Handy–Bessis bounds for the well x⁸ + 0.5x

A particle on the whole line has H = p² + V, with V = x⁸ + 0.5x and ħ = 2m = 1. Bound the lowest level, E₀.

Bounds, including derived ones, are rounded outwards (lower ones down, upper ones up). Widths come from the printed numbers.

The lowest state has no node, so μₜ = ∫xᵗψ dx are the moments of a positive measure. For a test function h, (H − E)h = R with
  R = −h″ + (x⁸ + 0.5x − E)h.
At E = E₀, ∫Rψ dx = 0. Taking h = xᵗ gives
  μₜ₊₈ + 0.5μₜ₊₁ − Eμₜ − t(t − 1)μₜ₋₂ = 0
With μ₀ = 1, in terms of E, μ₁, μ₂, μ₃ and μ₄,
  μ₈ = E − 0.5μ₁
  μ₉ = Eμ₁ − 0.5μ₂
  μ₁₀ = 2 + Eμ₂ − 0.5μ₃
  μ₁₁ = 6μ₁ + Eμ₃ − 0.5μ₄

Their Hankel matrix must be positive. For instance,
  μ₆μ₈ − μ₇² = Eμ₆ − 0.5μ₁μ₆ − μ₇² ≥ 0
  μ₈μ₁₀ − μ₉² = 2E − μ₁ + E²μ₂ − 0.5Eμ₃ − E²μ₁² + 0.5Eμ₁μ₂ + 0.25μ₁μ₃ − 0.25μ₂² ≥ 0
Where that fails, some h has R > 0, which the integral above forbids at E₀. At E = 0.5,
  h = x⁴ + x³ − 7x² − 3x + 16
  h″ = 12x² + 6x − 14
  R = x¹² + x¹¹ − 7x¹⁰ − 3x⁹ + 16x⁸ + 0.5x⁵ − 4x³ − 10x² + 3.5x + 6
R is positive, with minimum 0.73 at x ≈ −0.733. As h > 0 too, the local energy E + R/h exceeds E, and E₀ > 0.5 (Barta).
At E = 1.7,
  h = x⁶ − 14x⁴ + 65x² − 82
  h″ = 30x⁴ − 168x² + 130
  R = x¹⁴ − 14x¹² + 65x¹⁰ − 82x⁸ + 0.5x⁷ − 1.7x⁶ − 7x⁵ − 6.2x⁴ + 32.5x³ + 57.5x² − 41x + 9.4
R is positive, with minimum 3.1 at x ≈ 0.293. Here h changes sign at x ≈ ±1.41. Kept only where h < 0, so that hR < 0, the test function is a trial state of energy below E, so E₀ < 1.7.
At E = 1.3,
  h = x⁸ − 0.3x⁷ − 6x⁶ + 4x⁵ − 4x⁴ − 15.6x³ + 84x² + 19x − 132.6
  h″ = 56x⁶ − 12.6x⁵ − 180x⁴ + 80x³ − 48x² − 93.6x + 168
  R = x¹⁶ − 0.3x¹⁵ − 6x¹⁴ + 4x¹³ − 4x¹² − 15.6x¹¹ + 84x¹⁰ + 19.5x⁹ − 134.05x⁸ − 2.61x⁷ − 46.2x⁶ + 5.4x⁵ + 177.4x⁴ − 17.72x³ − 51.7x² + 2.6x + 4.38
R is positive, with minimum 0.24 at x ≈ 0.435. Here h changes sign at x ≈ −1.65 and 1.63, so E₀ < 1.3.
The table has the best bounds found as more moments are used, each with an exactly checked h. Diagonalization guides the search for E. The interval's width is relative to the first excitation energy, E₁ − E₀ ≈ 3.55.

moments up to | matrix size | E₀ | width | seconds
x⁸ | 5 | ≥ −0.3 | — | 0.02
x¹⁰ | 6 | ≥ −0.3 | — | 0.01
x¹² | 7 | ≥ 0.73 | — | 0.02
x¹⁴ | 8 | [1.11, 1.56] | 0.13 | 0.03
x¹⁶ | 9 | [1.11, 1.29] | 0.051 | 0.03
x²⁰ | 11 | [1.193, 1.237] | 0.012 | 0.05
x²⁴ | 13 | [1.198, 1.2079] | 0.0028 | 0.07
x²⁸ | 15 | [1.20607, 1.2076] | 4.3×10⁻⁴ | 0.1
x³² | 17 | [1.20615, 1.20641] | 7.3×10⁻⁵ | 0.1
x⁴⁰ | 21 | [1.2063343, 1.2063391] | 1.4×10⁻⁶ | 0.3

Any positive factor may multiply both the measure and the test function, which changes the recursion. With moments up to x¹⁴, and factors scaled to the diagonalized state's size:

factor | E₀ | width
exp(−0.4x²) | [1.05, 1.59] | 0.15
exp(−x²) | [0.86, 1.32] | 0.13
exp(−2x²) | [1.06, 1.55] | 0.14
exp(−0.3x⁴) | [0.86, 1.34] | 0.14
exp(−0.6x⁴) | [0.82, 1.36] | 0.15
exp(−1.6x⁴) | ≤ 2.0 | —

None of these factors narrows the interval.

E₀ is concave in the coefficient of x⁸ in V, with slope ⟨x⁸⟩. The same method gives E₀ ≥ 1.1799388 at 0.9 and E₀ ≥ 1.230651 at 1.1. The chords to E₀ ≤ 1.2063391 at 1 put ⟨x⁸⟩ in [0.243, 0.265], and diagonalization gives 0.253.

Perturbation theory about the oscillator 4x², whose lowest state is exp(−x²), multiplies that state by 1 + h₁ + h₂ + …, with
  h₁ = (−192x + 453x² − 210x⁴ − 112x⁶ − 48x⁸)/1536
Its partial sums, of the terms as rounded, compare with the best bounds on E₀ as follows.

order | energy term | sum | (sum − nearer bound)/(E₁ − E₀)
0 and 1 | 361/256 ≈ 1.410 | 1.410 | 0.057
2 | ≈ −1.506 | −0.096 | −0.37
3 | ≈ 39.712 | 39.616 | 11

Let E* be the lowest level for V = x⁸ + 0.25x. With test functions h,
  R = −h″ + (x⁸ + 0.25x − E)h
  μₜ₊₈ + 0.25μₜ₊₁ − Eμₜ − t(t − 1)μₜ₋₂ = 0
  μ₈ = E − 0.25μ₁
  μ₉ = Eμ₁ − 0.25μ₂
  μ₁₀ = 2 + Eμ₂ − 0.25μ₃
At E = 1.1,
  h = x⁶ − 0.6x⁵ + 2x⁴ + 3.4x³ − 33x² − 5x + 59.6
  h″ = 30x⁴ − 12x³ + 24x² + 20.4x − 66
  R = x¹⁴ − 0.6x¹³ + 2x¹² + 3.4x¹¹ − 33x¹⁰ − 5x⁹ + 59.6x⁸ + 0.25x⁷ − 1.25x⁶ + 1.16x⁵ − 31.35x⁴ + 0.01x³ + 11.05x² + 0.44
R is positive, with minimum 0.44 at x = 0. Also h > 0, so E* > 1.1.
At E = 1.7,
  h = x⁶ − 14x⁴ + 70x² − 86
  h″ = 30x⁴ − 168x² + 140
  R = x¹⁴ − 14x¹² + 70x¹⁰ − 86x⁸ + 0.25x⁷ − 1.7x⁶ − 3.5x⁵ − 6.2x⁴ + 17.5x³ + 49x² − 21.5x + 6.2
R is positive, with minimum 4.0 at x ≈ 1.14. Here h changes sign at x ≈ ±1.34, so E* < 1.7.
Moments up to x⁴⁰ put E* in [1.2209371, 1.2209416], and E* − E₀ in [0.0145980, 0.0146073].